Two unequal rooms joined by two doors

The hard box 0 < x < 11, 0 < y < 11 has a thin hard wall at x = 8, open for 0 < y < 2 and 8 < y < 11. Bound the lowest levels of the continuum −∇².

Bounds, including those on the lowest level's shift, are rounded outwards (lower ones down, upper ones up). Gaps, percentages and the shift come from the printed numbers.

Without the wall, the first levels are 2π²/121 = 0.1631 and 5π²/121 = 0.4078. With the doors shut, the first is 185π²/7744 = 0.2357795. At energy E, the mode sin qy with q = mπ/11 has κ = √(q² − E), and with unit value at the wall and zero at both ends, its slope drops there by D = κ(coth 8κ + coth 3κ).

Weinstein's method lowers the levels by relaxing ψ = 0 on the wall to the single condition ∫gψ dy = 0. Take g = 1 on (2, 2.25), 1 on (2.25, 7.75) and 3 on (7.75, 8), so that G = ∫g sin qy dy = [cos(2q) + 2 cos(31q/4) − 3 cos(8q)]/q. At E = 0.232:

m | κ | D | G | G²/D ≤
1 | 0.387857i | −9.840 | 5.628 | −3.218
2 | 0.3070 | 0.7342 | 0.488 | 0.325
3 | 0.7086 | 1.438 | −0.9246 | 0.595
4 | 1.036 | 2.076 | 0.474 | 0.109
5 | 1.344 | 2.689 | −1.445 | 0.777
6 | 1.6445 | 3.289 | −0.405 | 0.050
7 | 1.9403 | 3.881 | 0.135 | 0.005
8 | 2.2334 | 4.467 | −0.803 | 0.145
9 | 2.525 | 5.050 | 0.701 | 0.098
10 | 2.815 | 5.630 | 0.289 | 0.015

The later terms add at most 0.511, for a total of at most −0.588. A negative total means that the constraint removes the one level below E, so λ₁ ≥ 0.232. From above, let ψ solve −∇²ψ = Eψ in each room. Across the doors it is piecewise linear, with 0 at the ends and 2 at 1, 3 at 1.5, 6 at 8.5 and 6 at 9.5. Its transform is F = [8 sin(3q/2) − 6 sin(2q) − 12 sin(8q) + 12 sin(17q/2) + 4 sin(19q/2)]/q². At E = 0.234:

m | κ | D | F | F²D ≤
1 | 0.39042672i | −21.3097 | 6.50348 | −901.2
2 | 0.3038 | 0.7294 | −7.463 | 40.7
3 | 0.7072 | 1.435 | 12.508 | 224.6
4 | 1.035 | 2.074 | −5.622 | 65.6
5 | 1.3436 | 2.688 | 7.030 | 132.9
6 | 1.644 | 3.288 | 1.312 | 5.7
7 | 1.940 | 3.880 | −0.473 | 0.9
8 | 2.233 | 4.466 | 3.407 | 51.9
9 | 2.5245 | 5.049 | −1.903 | 18.3
10 | 2.8147 | 5.629 | −0.048 | 0.1

The later terms add at most 97.8, for a total of at most −262.7. This has the sign of ∫|∇ψ|² − Eψ², so λ₁ ≤ 0.234. With several functions of each kind the sums become matrices, whose negative eigenvalues count the levels. The first row below starts afresh, with a constant g on each piece of wall and a single hat function in each door, and later rows subdivide these, most finely near the wall's tips.

functions g, ψ | λ₁ | λ₂ | λ₃ | λ₄ | λ₁'s gap/shift | time
1, 2 | 0.2317 to 0.2340 | 0.407 to 0.474 | 0.631 to 0.688 | 0.700 to 0.866 | 83% | 0.2 s
6, 6 | 0.23285 to 0.23314 | 0.4691 to 0.4712 | 0.6782 to 0.6809 | 0.840 to 0.853 | 10% | 0.2 s
12, 13 | 0.232958 to 0.233026 | 0.4703 to 0.4708 | 0.6791 to 0.6798 | 0.8479 to 0.8498 | 2.4% | 0.2 s
24, 28 | 0.2329874 to 0.2329936 | 0.4705 to 0.4706 | 0.6794 to 0.6795 | 0.8488 to 0.8491 | 0.22% | 0.4 s

The shift of λ₁ from the shut room is 0.002785 to 0.002793, and the table divides by the first. That is 3.8% of what removing the wall would give, with 45% of it open.